Raising a lower bound with T1 and T2 operators, a few at a time: 6 electrons in 5 orbitals of [H₂B···H···CH₃]⁻ with H1 1.56 Å from B and 1.20 Å from C

The reacting complex [H₂B···H···CH₃]⁻, with H1 1.56 Å from B and 1.20 Å from C, in a straight line. Bond lengths in Å: C–H8 1.08. We keep 6 electrons in 5 delocalized RHF/6-31G orbitals, named by their main parts, and freeze the other 12. Filled in the mean field: 1 = σ(C–H8) + σ(H1–C), 2 = σ(H1–B) − σ(C–H8) + σ(H1–C), 3 = σ(H1–B) − σ(H1–C). Empty: 4 = σ*(C–H8), 5 = σ*(B–H1–C).

Let a_p and b_p remove an up and a down electron from orbital p, and E_pq = a_p†a_q + b_p†b_q. Then H = Σ h_pq E_pq + ½ Σ (pq|rs) (E_pq E_rs − δ_qr E_ps) is defined by these rounded integrals, with h_pq = h_qp and (pq|rs) = (qp|rs) = (rs|pq). Any others are set to zero. That can drop small repulsion integrals, apart from their mean field, which we add to h. With that and the rounding, this H is only a model of the active space. Energies are in millihartree.
h11 = −2491, h22 = −2210, h33 = −1647, h44 = −1495, h55 = −1446, h12 = −56, h13 = 155, h14 = −195, h15 = −16, h23 = 147, h24 = 104, h25 = 132, h34 = 5, h35 = 221, h45 = −18
(11|11) = 573, (11|22) = 465, (11|33) = 329, (11|44) = 548, (11|55) = 451, (22|22) = 455, (22|33) = 355, (22|44) = 449, (22|55) = 477, (33|33) = 413, (33|44) = 284, (33|55) = 420, (44|44) = 629, (44|55) = 366, (55|55) = 637
(12|12) = 119, (13|13) = 38, (14|14) = 96, (15|15) = 55, (23|23) = 75, (24|24) = 72, (25|25) = 85, (34|34) = 13, (35|35) = 70, (45|45) = 14
(11|12) = −46, (11|13) = −62, (11|14) = 40, (11|15) = 31, (11|23) = −73, (11|25) = −18, (11|34) = −19, (11|35) = −84, (11|45) = 18, (22|12) = 12, (22|13) = −35, (22|14) = 26, (22|15) = −13, (22|23) = −49, (22|24) = −21, (22|25) = −36, (22|34) = 6, (22|35) = −57, (22|45) = −6, (33|12) = 65, (33|14) = 36, (33|23) = 37, (33|24) = −25, (33|25) = −14, (33|34) = 10, (33|35) = 21, (44|12) = −113, (44|13) = −45, (44|15) = 44, (44|23) = −96, (44|24) = 9, (44|25) = 30, (44|34) = −12, (44|35) = −95, (44|45) = 6, (55|12) = 112, (55|13) = −41, (55|14) = 64, (55|15) = −53, (55|23) = −15, (55|24) = −40, (55|25) = −108, (55|34) = 9, (55|35) = −41, (55|45) = −5
(12|13) = −13, (12|14) = 33, (12|15) = −31, (12|23) = 23, (12|24) = −30, (12|25) = −49, (12|34) = 12, (12|35) = 12, (12|45) = −6, (13|14) = −29, (13|15) = −20, (13|23) = 39, (13|24) = 16, (13|35) = 38, (13|45) = −5, (14|15) = 21, (14|23) = −11, (14|24) = −66, (14|34) = 7, (14|35) = −23, (14|45) = 4, (15|23) = −19, (15|24) = −9, (15|25) = 55, (15|34) = −5, (15|35) = −18, (15|45) = 10, (23|24) = 17, (23|25) = −21, (23|35) = 61, (23|45) = 6, (24|25) = −13, (24|34) = −22, (24|35) = 20, (24|45) = 14, (25|34) = 6, (25|35) = −8, (34|45) = −12

E₀ is the lowest energy of this finite-basis H for 6 electrons with total spin 0. ⟨H⟩ is linear in the moments γ_pq = ⟨E_pq⟩ and Γ(pq|rs) = ⟨E_pq E_rs⟩ − δ_qr γ_ps, the spin-free one- and two-electron reduced density matrices (RDMs). As H is real, we can take the state to be real, with γ_pq = γ_qp and Γ(pq|rs) = Γ(rs|pq) = Γ(qp|sr). Minimizing ⟨H⟩ over all values of the moments that meet a chosen set of necessary conditions is a semidefinite program, and gives a lower bound (the variational 2-RDM method, or bootstrap).

Our operators are the excitations E_pq, the triplet excitations M_pq = √6 b_p†a_q, the singlet pairs S_pq = b_q a_p + b_p a_q, the triplet pairs T_pq = √6 a_q a_p, the hole pairs S† and T†, and c_p = √2 a_p and c†. The square roots only clear fractions. Averaging a state over all directions of its spin leaves γ and Γ unchanged, so we always do so, for trial states too. Then γ and Γ determine the averages of our operators' products, through ⟨a_p†a_q⟩ = γ_pq/2, ⟨a_p†b_r†b_s a_q⟩ = [2Γ(pq|rs) + Γ(ps|rq)]/6 and ⟨a_p†a_r†a_s a_q⟩ = [Γ(pq|rs) − Γ(ps|rq)]/6, and the same with a and b exchanged.

The N-representability conditions that we impose are:
- Sum rules, two for the number of electrons and one for the total spin: Σ γ_pp = 6, Σ_r Γ(pq|rr) = 5γ_pq and Σ_r Γ(pr|rq) = −γ_pq.
- The square O†O has ⟨O†O⟩ ≥ 0 for every real combination O of the operators in a chosen basis, so that their moment matrix ⟨A†B⟩ is positive semidefinite. It has a block for each type of operator, and the constant 1 counts as type E. Complete blocks give the P (S, T), Q (S†, T†) and G (E, M) conditions.

For a cubic operator O, the three-body terms cancel in the anticommutator {O†, O} = O†O + OO†, which we take as its square. So ⟨{O†, O}⟩ ≥ 0 is one more condition on the same moments (Erdahl). Cubic operators in the basis get blocks of their own, with entries ⟨{A†, B}⟩. The blocks Ec and Ma hold the products E_pq c_r (spin 1/2) and M_pq a_r (spin 3/2), and if complete they give the T2 condition. Sc and Ta hold S_pq c_r (spin 1/2) and T_pq a_r (spin 3/2), and give T1. Not all are independent, as S_pq c_r + S_qr c_p + S_rp c_q = 0.

This H is small enough to diagonalize, so we do that first. To make a trial state, we take the main kets of the exact lowest state, and optimize and round their amplitudes. This trial state, which we don't normalize, gives an upper bound. In its kets, pq creates the singlet pair a_p†b_q† + a_q†b_p†, and pp creates a_p†b_p†.
ψ = 1000|11 22 33⟩ − 50|22 33 44⟩ − 44|11 33 44⟩ − 43|11 33 55⟩ − 42|11 22 55⟩ − 40|12 33 44⟩ + 27|12 33 55⟩ − 23|22 33 55⟩ − 15|11 23 44⟩ − 12|11 24 35⟩ + 12|14 22 35⟩ − 11|22 33 45⟩ − 10|11 22 44⟩ − 10|13 22 55⟩ + 8|11 33 45⟩ − 7|11 25 33⟩ − 6|11 23 55⟩ + 6|13 22 44⟩ + 6|33 44 55⟩ − 5|11 25 34⟩ + 5|15 22 34⟩ − 4|15 22 33⟩ + 3|15 24 33⟩ + 3|22 44 55⟩ − 2|11 22 34⟩ + 2|11 44 55⟩ + 2|12 44 55⟩ + 2|14 22 33⟩ − 2|14 23 55⟩ + 2|23 44 55⟩ − |12 34 55⟩ − |12 35 44⟩ + |14 25 33⟩
Its energy is U ≈ −7150.805, and its correlation energy, counted from its first ket, is 28. The orbitals hold 1.99, 1.99, 1.99, 0.02 and 0.01 electrons. By the gap we mean U minus the lower bound, and by a gain or loss a rise or fall of the lower bound. We also use E₀ to judge our progress and decide when to stop.

We start with every linear and quadratic operator in the basis. The bound is then −7151.953.

At each step we look for single operators or small groups that would rule out the current minimizer, and shortlist them, mainly by cheap estimates that use ψ. We try each candidate by solving again, and keep the one that raises the bound most per operator. Those that we show or work through are picked afterwards: the winner, and a sample that favours large gains and violations. Choices are made before rounding, and ties or very near ties are broken arbitrarily. Gains, losses and computed bounds follow from the rounded gaps, so a very small gain or loss shows as zero. Moments, matrix entries, weights and other diagnostics are each rounded from unrounded values, so they can disagree in the last digits, or show as zero when small. Numbers are computed in floating point unless they are called proved. Proved bounds are rounded outwards, and the windows between them come from the printed numbers, as do percentages. By the minimizer we mean the optimal moments, taken near their analytic centre if they aren't unique.

Step 1. The gap is 1.148. We try 15 candidates, and show 7.
The off-diagonal moments that lower the minimizer's energy most, relative to ψ, are Γ(15|25) = −0.062 (−0.054 in ψ; coefficient 110 in ⟨H⟩, counting every term with this moment), Γ(14|14) = −0.106 (−0.099 in ψ; coefficient 96 in ⟨H⟩) and Γ(24|34) = 0.043 (0.030 in ψ; coefficient −44 in ⟨H⟩).
Gains from some candidates: E14c2, E23c5, E25c3, E35c1 and E35c2 → 0.000; M11a5, M13a4, M13a5, M23a4 and M32a4 → 0.053; M12a5, M13a4, M13a5, M21a5 and M22a4 → 0.015; M12a5, M13a4, M21a5 and M22a4 → 0.003; S11c4, S12c5, S13c5, S22c4 and S23c5 → 0.020; S11c4, S12c5, S22c4, S23c4 and S24c1 → 0.014; S12c4 and S22c4 → 0.005.
A larger group can help where its members can't. So when progress is slow, we may also add many of a block's operators at once, and repeatedly drop those that the certificate needs least. Of the groups along the way that are small enough for one step (never over 14) and keep over 15% of the gain that the pruning starts with, we take the one that gains most per operator. Blocks that are hardly violated or lack fewer than four operators are left out. A dash means that the operators added gain too little to be worth pruning, or that pruning left no such group. In block Ec the pruning starts from only 64 of the missing operators.
block | lowest eigenvalue if complete | missing operators | gain from all | group left by pruning | its gain | per operator
Ec | −0.0071 | 125 | 1.114 | – | – | –
Ma | −0.0057 | 50 | 1.059 | M12a5, M13a4, M21a5, M23a4, M23a5, M31a4, M31a5, M32a5, M41a2, M41a3, M42a3, M51a3, M52a3, M54a5 | 0.295 | 0.021
Sc | −0.0084 | 50 | 1.000 | S11c2, S22c3, S33c1, S33c2, S35c4, S44c1, S44c2, S45c3, S55c1, S55c2, S55c3 | 0.195 | 0.018
We keep M12a5, M13a4, M21a5, M23a4, M23a5, M31a4, M31a5, M32a5, M41a2, M41a3, M42a3, M51a3, M52a3 and M54a5.

Step 2. The gap is 0.853. We try 42 candidates.
Off the diagonal, the energy is lowered most by γ25 = −0.0159 (−0.0129 in ψ; coefficient 264 in ⟨H⟩), γ24 = −0.0020 (−0.0001 in ψ; coefficient 208 in ⟨H⟩), Γ(24|34) = 0.038 (0.030 in ψ; coefficient −44 in ⟨H⟩) and Γ(24|24) = −0.092 (−0.087 in ψ; coefficient 72 in ⟨H⟩).
As a check, we then solve for each operator not yet in block Ma, with these gains: M11a2 → 0.000; M11a3 → 0.004; M11a4 → 0.058; M11a5 → 0.056; M12a3 → 0.002; M12a4 → 0.005; M13a5 → 0.075; M14a5 → 0.008; M21a2 → 0.003; M21a3 → 0.001; M21a4 → 0.020; M22a3 → 0.002; M22a4 → 0.077; M22a5 → 0.087; M24a5 → 0.033; M31a2 → 0.001; M31a3 → 0.003; M32a3 → 0.003; M32a4 → 0.065; M33a4 → 0.068; M33a5 → 0.040; M34a5 → 0.003; M41a4 → 0.008; M41a5 → 0.001; M42a4 → 0.017; M42a5 → 0.000; M43a4 → 0.004; M43a5 → 0.001; M44a5 → 0.067; M51a2 → 0.007; M51a4 → 0.020; M51a5 → 0.006; M52a4 → 0.028; M52a5 → 0.010; M53a4 → 0.013; M53a5 → 0.010.
The best of these is also the best of our candidates. We keep M22a5.

The dual solution is a certificate: it writes ⟨H⟩ as the bound plus nonnegative terms, such as weighted squares. A term's slack is its value in ψ, so the slacks add up to the gap and show where the bound, or ψ, falls short. In a tight certificate, an operator's square can therefore have a large weight only if the operator nearly annihilates ψ. A certificate's split into squares isn't unique, so squares that we quote in different places can come from different splits.

Step 3. The gap is 0.766. We try 40 candidates, and show 10.
(a) For A = M33a4, B = M31a5, C = M42a3 and D = M52a3,
⟨{A†, A}⟩ = 3γ33 − 3Γ(33|33) − Γ(33|44) − 2Γ(34|43) = 0.0054
⟨{A†, B}⟩ = Γ(13|54) − Γ(14|53) = 0.0115, ⟨{B†, B}⟩ = 3γ33 − 2Γ(11|33) + Γ(11|55) − Γ(13|31) − Γ(15|51) − 2Γ(33|55) − Γ(35|53) = 0.035
⟨{A†, C}⟩ = 3Γ(24|34) = 0.109, ⟨{B†, C}⟩ = 0, ⟨{C†, C}⟩ = 3γ44 + Γ(22|33) − 2Γ(22|44) − Γ(23|32) − Γ(24|42) − 2Γ(33|44) − Γ(34|43) = 5.92
⟨{A†, D}⟩ = 2Γ(24|35) + Γ(25|34) = −0.080, ⟨{B†, D}⟩ = 0, ⟨{C†, D}⟩ = 3γ45 − 2Γ(22|45) − Γ(24|52) − 2Γ(33|45) − Γ(34|53) = 0.00, ⟨{D†, D}⟩ = 3γ55 + Γ(22|33) − 2Γ(22|55) − Γ(23|32) − Γ(25|52) − 2Γ(33|55) − Γ(35|53) = 5.94
So O = A − 0.3B − 0.02C + 0.01D has ⟨{O†, O}⟩ = −0.0013, against 0.0010 in ψ.
Adding M33a4 gains 0.097.
(b) The minimizer has Γ(22|44) = 0.0179 (0.0196 in ψ) and γ44 = 0.0185 (0.0177 in ψ). For A = S24c1, B = S22c4 and C = S34c1,
⟨{A†, A}⟩ = 4 − 2γ11 − 2γ22 − 2γ44 + Γ(11|22) + Γ(11|44) + 2Γ(22|44) + 2Γ(24|42) = 0.00697
⟨{A†, B}⟩ = 2γ12 − 2Γ(12|22) + 2Γ(14|42) = −0.01348, ⟨{B†, B}⟩ = 8 − 8γ22 − 4γ44 + 4Γ(22|22) + 4Γ(22|44) = 0.0340
⟨{A†, C}⟩ = −2γ23 + Γ(11|23) + 2Γ(23|44) + 2Γ(24|43) = 0.00474, ⟨{B†, C}⟩ = −2Γ(12|32) = 0.00085, ⟨{C†, C}⟩ = 4 − 2γ11 − 2γ33 − 2γ44 + Γ(11|33) + Γ(11|44) + 2Γ(33|44) + 2Γ(34|43) = 0.0139
So O = A + 0.4B − 0.4C has ⟨{O†, O}⟩ = −0.00021, against 0.0021 in ψ.
Adding S22c4, S24c1 and S34c1 gains 0.000.
Gains from other candidates: M11a5 → 0.053; M12a4 → 0.036; M14a5 → 0.009; M22a3 → 0.004; M22a4 → 0.058; M24a5 → 0.036; M32a4 → 0.056; M44a5 → 0.039.
We keep M33a4, which takes two electrons from σ(H1–B) − σ(H1–C) and σ*(C–H8) and puts one into σ(H1–B) − σ(H1–C). The new certificate has M33a4 in the square of M31a5 − 0.9 M33a4 − 0.87 M12a5 + 0.63 M23a4 + …, with weight 41.

In tables, O combines the new operators, and perhaps some already in the basis, so that its square has a negative average at the minimizer.

Step 4. The gap is 0.669. We try 41 candidates, and show 6.
Terms with most slack, taking at most one from each block: the square of E44 + 0.8 E25 − 0.75 E12 − 1.65 + … with weight 95 has 0.14; the square of T14† − 0.7 T24† + 0.23 T15† + 0.17 T25† + … with weight 153 has 0.10; the square of M31a5 − 0.8 M33a4 − 0.76 M12a5 + 0.54 M32a5 + … with weight 49 has 0.07.
The minimizer has Γ(44|55) = 0.006 (0.002 in ψ) and Γ(55|55) = 0.0123 (0.0117 in ψ). For A = M54a5, B = M53a5 and C = M31a5,
⟨{A†, A}⟩ = 3γ55 − Γ(44|55) − 2Γ(45|54) − 3Γ(55|55) = 0.0012
⟨{A†, B}⟩ = −Γ(34|55) − 2Γ(35|54) = −0.00138, ⟨{B†, B}⟩ = 3γ55 − Γ(33|55) − 2Γ(35|53) − 3Γ(55|55) = 0.0025
⟨{A†, C}⟩ = −Γ(13|54) − 2Γ(14|53) = 0.0055, ⟨{B†, C}⟩ = −3Γ(13|53) = 0.0024, ⟨{C†, C}⟩ = 3γ33 − 2Γ(11|33) + Γ(11|55) − Γ(13|31) − Γ(15|51) − 2Γ(33|55) − Γ(35|53) = 0.035
So O = A + 0.6B − 0.2C has ⟨{O†, O}⟩ = −0.00093, against 0.0011 in ψ.
Adding M53a5 gains 0.016.
Other candidates:
add | O | ⟨{O†, O}⟩ | in ψ | gain
M11a4 | M11a4 − 0.8 M12a5 − 0.8 M21a5 − 0.4 M22a5 − 0.2 M32a5 + 0.02 M41a2 | −0.0019 | 0.0038 | 0.075
M11a4, M12a4, M32a4 | M11a4 − 0.6 M12a4 − 0.6 M31a4 + 0.4 M32a4 | −0.0019 | 0.00043 | 0.209
M22a4 | M22a4 + 0.8 M12a5 + 0.6 M21a5 + 0.2 M13a4 − 0.02 M41a2 + 0.02 M42a3 | −0.0019 | 0.0038 | 0.075
M44a5 | M44a5 − 0.3 M54a5 − 0.2 M23a4 − 0.2 M31a4 | −0.00075 | 0.00043 | 0.024
M52a5 | M54a5 − 0.2 M52a5 + 0.15 M32a5 − 0.05 M31a5 − 0.005 M51a3 | −0.00012 | 0.00044 | 0.021
We keep M11a4, which takes two electrons from σ(C–H8) + σ(H1–C) and σ*(C–H8) and puts one into σ(C–H8) + σ(H1–C).

Step 5. The gap is 0.594. We try 39 candidates, and show 8.
Slack in each block or other part of the certificate, leaving out any that rounds to zero: E 0.19, M 0.05, S 0.03, S† 0.04, T† 0.09, Ma 0.19.
(a) The minimizer has Γ(11|44) = 0.0184 (0.0179 in ψ) and Γ(22|44) = 0.0181 (0.0196 in ψ). For A = M11a4, B = M12a4, C = M22a5 and D = M31a5,
⟨{A†, A}⟩ = 3γ11 − 3Γ(11|11) − Γ(11|44) − 2Γ(14|41) = 0.01339
⟨{A†, B}⟩ = −3Γ(11|12) + Γ(12|44) − Γ(14|42) = 0.01820, ⟨{B†, B}⟩ = 3γ11 − 2Γ(11|22) − 2Γ(11|44) − Γ(12|21) − Γ(14|41) + Γ(22|44) − Γ(24|42) = 0.0254
⟨{A†, C}⟩ = 0, ⟨{B†, C}⟩ = −2Γ(12|54) − Γ(14|52) = 0.0034, ⟨{C†, C}⟩ = 3γ22 − 3Γ(22|22) − Γ(22|55) − 2Γ(25|52) = 0.016
⟨{A†, D}⟩ = −2Γ(13|54) − Γ(14|53) = −0.0057, ⟨{B†, D}⟩ = 0, ⟨{C†, D}⟩ = −2Γ(12|23) − Γ(13|22) = −0.003, ⟨{D†, D}⟩ = 3γ33 − 2Γ(11|33) + Γ(11|55) − Γ(13|31) − Γ(15|51) − 2Γ(33|55) − Γ(35|53) = 0.034
So O = A − 0.7B + 0.2C + 0.2D has ⟨{O†, O}⟩ = −0.0011, against 0.0010 in ψ.
Adding M12a4 gains 0.088.
(b) The minimizer has Γ(12|55) = −0.0057 (−0.0068 in ψ; coefficient 224 in ⟨H⟩) and γ55 = 0.0139 (0.0131 in ψ). For A = S25c4 and B = S15c4,
⟨{A†, A}⟩ = 4 − 2γ22 − 2γ44 − 2γ55 + Γ(22|44) + 2Γ(22|55) + 2Γ(25|52) + Γ(44|55) = 0.00121
⟨{A†, B}⟩ = −2γ12 + Γ(12|44) + 2Γ(12|55) + 2Γ(15|52) = 0.00183, ⟨{B†, B}⟩ = 4 − 2γ11 − 2γ44 − 2γ55 + Γ(11|44) + 2Γ(11|55) + 2Γ(15|51) + Γ(44|55) = 0.00226
So O = A − 0.8B has ⟨{O†, O}⟩ = −0.00027, against 0.00054 in ψ.
Adding S15c4 and S25c4 gains 0.001.
Gains from other candidates: M21a4 → 0.053; M24a5 → 0.069; M32a3 → 0.005; M33a5 → 0.049; M41a4 → 0.008; M53a5 → 0.018.
We keep M12a4. Since M12a4 puts an electron into the nearly full σ(C–H8) + σ(H1–C), and its adjoint puts an electron into the nearly full orbital 2, both nearly annihilate ψ, and its square averages to only 0.028 there. The new certificate has M12a4 in the square of M11a4 − 0.86 M12a5 + 0.81 M31a5 − 0.58 M12a4 + …, with weight 44, and its cross terms with M12a4 supply −50 of the coefficient −226 of Γ(12|44) in ⟨H⟩.

Step 6. The gap is 0.506. We try 38 candidates, and show 6.
The minimizer has Γ(44|55) = 0.006 (0.002 in ψ) and Γ(44|44) = 0.0171 (0.0164 in ψ). For A = M44a5, B = M13a4 and C = M23a4,
⟨{A†, A}⟩ = 3γ44 − 3Γ(44|44) − Γ(44|55) − 2Γ(45|54) = 0.00049
⟨{A†, B}⟩ = Γ(13|54) + 2Γ(14|53) = −0.0059, ⟨{B†, B}⟩ = 3γ11 − 2Γ(11|33) − 2Γ(11|44) − Γ(13|31) − Γ(14|41) + Γ(33|44) − Γ(34|43) = 0.038
⟨{A†, C}⟩ = Γ(23|54) + 2Γ(24|53) = 0.0054, ⟨{B†, C}⟩ = 3γ12 − 2Γ(12|33) − 2Γ(12|44) − Γ(13|32) − Γ(14|42) = −0.019, ⟨{C†, C}⟩ = 3γ22 − 2Γ(22|33) − 2Γ(22|44) − Γ(23|32) − Γ(24|42) + Γ(33|44) − Γ(34|43) = 0.035
So O = A + 0.1B − 0.1C has ⟨{O†, O}⟩ = −0.00066, against 0.00025 in ψ.
Adding M44a5 gains 0.052.
Other candidates:
add | O | ⟨{O†, O}⟩ | in ψ | gain
M21a4 | M21a4 − 0.9 M54a5 + 0.5 M12a4 − 0.4 M22a5 − 0.02 M41a2 + 0.02 M41a3 | −0.0013 | 0.0010 | 0.067
M24a5 | M54a5 − 0.17 M31a5 + 0.01 M24a5 + 0.01 M52a3 | −0.00029 | 0.00028 | 0.061
M32a4 | M31a4 − 0.8 M11a4 − 0.8 M32a4 + 0.5 M12a4 − 0.2 M23a4 | −0.00078 | 0.00086 | 0.046
M51a4 | M54a5 − 0.2 M31a5 − 0.1 M31a4 − 0.1 M51a4 + 0.007 M52a3 | −0.000072 | 0.00049 | 0.017
M52a4 | M54a5 − 0.2 M31a5 − 0.1 M52a4 + 0.006 M52a3 | −0.00018 | 0.00047 | 0.029
We keep M21a4. To see why M21a4 and M41a2 go together, note that M21a4|11 33 44⟩ = −M41a2|11 22 33⟩. These kets have amplitudes −44 and 1000 in ψ, so they cancel in M21a4 − 0.044 M41a2. Its square averages to 0.0065 in ψ, against 0.018 for M21a4 alone. The new certificate has M21a4 in the square of M54a5 − M21a4 + 0.97 M22a5 + 0.52 M33a4 + …, with weight 23, and its cross terms with M21a4 supply 49 of the coefficient 78 of Γ(13|32) in ⟨H⟩.

Step 7. The gap is 0.439. We try 35 candidates, and show 5.
Terms with most slack: the square of E14 − 0.76 E25 − 0.76 E44 + 1.13 + … with weight 102 has 0.11; the square of T14† − 0.7 T24† + 0.59 T25† + 0.56 T15† + … with weight 100 has 0.037.
add | O | ⟨{O†, O}⟩ | in ψ | gain
M33a5 | M33a5 − 0.8 M23a5 + 0.3 M31a4 + 0.2 M13a4 − 0.04 M52a3 − 0.03 M51a3 | −0.0010 | 0.0011 | 0.080
M33a5, M43a4, M44a5 | M44a5 − 0.5 M33a5 − 0.4 M43a4 | −0.0017 | 0.0019 | 0.121
M33a5, M44a5, M53a5 | M44a5 + 0.6 M53a5 − 0.5 M33a5 | −0.0024 | 0.0016 | 0.129
M42a4 | M54a5 + 0.7 M33a4 + 0.6 M42a4 + 0.4 M32a5 − 0.1 M13a4 − 0.02 M51a3 | −0.00047 | 0.0013 | 0.024
M44a5 | M44a5 + 0.2 M13a4 | −0.00078 | 0.00054 | 0.074
We keep M33a5, which takes two electrons from σ(H1–B) − σ(H1–C) and σ*(B–H1–C) and puts one into σ(H1–B) − σ(H1–C).

Step 8. The gap is 0.359. We try 35 candidates, and show 8.
(a) For A = M11a5, B = M22a5, C = M33a5 and D = M13a4,
⟨{A†, A}⟩ = 3γ11 − 3Γ(11|11) − Γ(11|55) − 2Γ(15|51) = 0.01553
⟨{A†, B}⟩ = −Γ(11|22) − 2Γ(12|21) = −0.013353, ⟨{B†, B}⟩ = 3γ22 − 3Γ(22|22) − Γ(22|55) − 2Γ(25|52) = 0.01698
⟨{A†, C}⟩ = −Γ(11|33) − 2Γ(13|31) = −0.001792, ⟨{B†, C}⟩ = −Γ(22|33) − 2Γ(23|32) = −0.00243, ⟨{C†, C}⟩ = 3γ33 − 3Γ(33|33) − Γ(33|55) − 2Γ(35|53) = 0.00340
⟨{A†, D}⟩ = Γ(13|54) − Γ(14|53) = 0.01061, ⟨{B†, D}⟩ = 0, ⟨{C†, D}⟩ = −2Γ(13|54) − Γ(14|53) = −0.00470, ⟨{D†, D}⟩ = 3γ11 − 2Γ(11|33) − 2Γ(11|44) − Γ(13|31) − Γ(14|41) + Γ(33|44) − Γ(34|43) = 0.0379
So O = A + 0.9B + 0.9C − 0.16D has ⟨{O†, O}⟩ = −0.00023, against 0.00042 in ψ.
Adding M11a5 gains 0.036.
(b) The minimizer has Γ(44|55) = 0.0042 (0.0015 in ψ) and Γ(44|44) = 0.0170 (0.0164 in ψ). For A = M44a5, B = M13a4 and C = M23a4,
⟨{A†, A}⟩ = 3γ44 − 3Γ(44|44) − Γ(44|55) − 2Γ(45|54) = 0.00077
⟨{A†, B}⟩ = Γ(13|54) + 2Γ(14|53) = −0.0059, ⟨{B†, B}⟩ = 3γ11 − 2Γ(11|33) − 2Γ(11|44) − Γ(13|31) − Γ(14|41) + Γ(33|44) − Γ(34|43) = 0.038
⟨{A†, C}⟩ = Γ(23|54) + 2Γ(24|53) = 0.0056, ⟨{B†, C}⟩ = 3γ12 − 2Γ(12|33) − 2Γ(12|44) − Γ(13|32) − Γ(14|42) = −0.020, ⟨{C†, C}⟩ = 3γ22 − 2Γ(22|33) − 2Γ(22|44) − Γ(23|32) − Γ(24|42) + Γ(33|44) − Γ(34|43) = 0.035
So O = A + 0.1B − 0.1C has ⟨{O†, O}⟩ = −0.00040, against 0.00025 in ψ.
Adding M44a5 gains 0.036.
Gains from other candidates: M11a2 → 0.005; M13a5 → 0.016; M14a5 → 0.006; M32a4 → 0.030; M42a4 → 0.011; M53a5 → 0.009.
We keep M11a5, which takes two electrons from σ(C–H8) + σ(H1–C) and σ*(B–H1–C) and puts one into σ(C–H8) + σ(H1–C).

Step 9. The gap is 0.323. We try 32 candidates, and show 4.
add | O | ⟨{O†, O}⟩ | in ψ | gain
M24a5 | M54a5 − 0.16 M31a5 + 0.01 M24a5 + 0.007 M52a3 | −0.000065 | 0.00022 | 0.025
M41a4, M42a4, M53a4 | M54a5 + 0.4 M41a4 − 0.2 M42a4 + 0.16 M32a5 + 0.1 M53a4 − 0.006 M51a3 | −0.00023 | 0.0010 | 0.065
M51a5 | (no short one found with round coefficients and a sizeable violation) | – | – | 0.026
M51a5, M52a4, M53a4 | M54a5 − 0.5 M51a5 + 0.2 M53a4 − 0.15 M52a4 − 0.1 M31a5 | −0.00078 | 0.0016 | 0.045
We keep M51a5, which takes two electrons from σ(C–H8) + σ(H1–C) and σ*(B–H1–C) and puts one into σ*(B–H1–C).

Steps 10 to 21, showing only what we keep:
step | gap | add | O | ⟨{O†, O}⟩ | in ψ | gain
10 | 0.297 | M32a4 | M11a4 − 0.8 M31a4 − 0.64 M12a4 + 0.5 M32a4 + 0.006 M51a3 − 0.004 M52a3 | −0.00021 | 0.00014 | 0.023
11 | 0.274 | M41a4, M42a4 | M41a4 − 0.6 M21a4 − 0.5 M42a4 + 0.5 M51a5 − 0.4 M12a4 − 0.2 M21a5 | −0.00046 | 0.0014 | 0.037
12 | 0.237 | M52a4, M53a4 | M54a5 + 0.6 M41a4 − 0.6 M42a4 − 0.2 M31a5 − 0.2 M52a4 + 0.2 M53a4 | −0.00063 | 0.0012 | 0.035
13 | 0.202 | M13a5 | (no short one found with round coefficients and a sizeable violation) | – | – | 0.019
14 | 0.183 | M52a5 | (no short one found with round coefficients and a sizeable violation) | – | – | 0.018
15 | 0.165 | M51a4 | (no short one found with round coefficients and a sizeable violation) | – | – | 0.013
16 | 0.152 | M41a5 | (no short one found with round coefficients and a sizeable violation) | – | – | 0.010
17 | 0.142 | M24a5 | M54a5 − 0.16 M31a5 − 0.05 M12a5 + 0.04 M41a5 + 0.01 M24a5 + 0.007 M52a3 | −0.000032 | 0.00013 | 0.011
18 | 0.131 | M14a5 | (no short one found with round coefficients and a sizeable violation) | – | – | 0.013
19 | 0.118 | M51a2 | (no short one found with round coefficients and a sizeable violation) | – | – | 0.006
20 | 0.112 | M43a4 | (no short one found with round coefficients and a sizeable violation) | – | – | 0.004
21 | 0.108 | M21a2 | (no short one found with round coefficients and a sizeable violation) | – | – | 0.002

With 36 operators added, the bound is −7150.911 and the gap is 0.106. We stop here, because little is left to gain in this way.

Gains from completing one block: Ec → 0.072; Ma → 0.017; Sc → 0.026; Ta → 0.000.
Completing every cubic block would leave a gap of 0.034.

To see which of the first 18 choices still matter, we take each out of the final basis in turn:
operators | gain when added | loss if removed now
M12a5, M13a4, M21a5, M23a4, M23a5, M31a4, M31a5, M32a5, M41a2, M41a3, M42a3, M51a3, M52a3, M54a5 | 0.295 | 0.665
M22a5 | 0.087 | 0.010
M33a4 | 0.097 | 0.013
M11a4 | 0.075 | 0.030
M12a4 | 0.088 | 0.027
M21a4 | 0.067 | 0.029
M33a5 | 0.080 | 0.007
M11a5 | 0.036 | 0.011
M51a5 | 0.026 | 0.006
M32a4 | 0.023 | 0.009
M41a4, M42a4 | 0.037 | 0.024
M52a4, M53a4 | 0.035 | 0.040
M13a5 | 0.019 | 0.013
M52a5 | 0.018 | 0.007
M51a4 | 0.013 | 0.026
M41a5 | 0.010 | 0.015
M24a5 | 0.011 | 0.013
M14a5 | 0.013 | 0.011

A cheaper search takes the candidate with the highest score per operator at each step, without trying the others. Let −v be the lowest eigenvalue that the candidate's block would have at the minimizer, and s the average in ψ of that eigenvector's square. To offset the factors √6, we divide the violations in blocks Ma and Ta by 1.5 before comparing them. From the same start, each score picks up to 14 operators, and stops sooner if it finds no candidate that fits. These are its picks, and the gap after each:
By the violation v: S12c4 and S22c4 → 1.143; S35c2 → 1.134; S12c5, S13c4, S13c5 and S23c5 → 1.065; S11c4 and S23c4 → 0.945; S24c1 → 0.823; S55c4 → 0.793; S33c4 → 0.746; S33c5 → 0.738; S15c4 → 0.730.
By the relative violation v/(v + s): M11a5, M13a4, M23a4 and M32a4 → 1.118; M44a5 → 1.098; M13a5 → 1.076; M31a4 → 1.070; M41a2 → 1.051; M54a5 → 1.019; M31a5 → 0.999; M33a5 → 0.971; M53a5 → 0.957; M24a5 → 0.942; M32a5 → 0.899.
By their product v²/(v + s): M11a5, M13a4, M23a4 and M32a4 → 1.118; M12a4 and M21a4 → 1.050; M54a5 → 1.015; M21a5 and M22a4 → 0.927; M44a5 → 0.911; M31a4 → 0.858; M12a5 → 0.794; M42a3 → 0.682; M41a2 → 0.626.
The search above, which also added many operators at once and pruned them, left 0.853 after 14 operators.

The sum-of-squares certificate for the conditions that we chose, rounded to rational numbers and verified in exact arithmetic, proves E₀ ≥ −7150.911. These are some of its main squares:
weight | operator | slack
215 | M54a5 − 0.35 M11a4 − 0.27 M31a5 + 0.25 M12a4 + … | 0.006
118 | M11a4 + 0.48 M21a4 − 0.45 M12a4 + 0.42 M33a4 + … | 0.005
87 | M11a5 + 0.66 M22a5 − 0.39 M32a5 − 0.35 M33a4 + … | 0.005
57 | M23a5 + 0.79 M13a5 − 0.61 M31a4 − 0.47 M33a5 + … | 0.005
50 | M21a4 + 0.76 M32a5 + 0.58 M12a4 − 0.53 M12a5 + … | 0.004
25 | M31a4 − 0.79 M32a4 + 0.74 M21a5 + 0.5 M12a5 + … | 0.002
Since M31a4 puts an electron into the nearly full σ(H1–B) − σ(H1–C), and its adjoint puts an electron into the nearly full σ(C–H8) + σ(H1–C), both nearly annihilate ψ, and its square averages to only 0.011 there.

With the trial state, we have proved −7150.911 ≤ E₀ ≤ −7150.804, a window of 0.107, or 0.38% of ψ's correlation energy. Our earlier diagonalization gave E₀ ≈ −7150.838, so the lower bound is off by 0.073 and the upper by 0.034.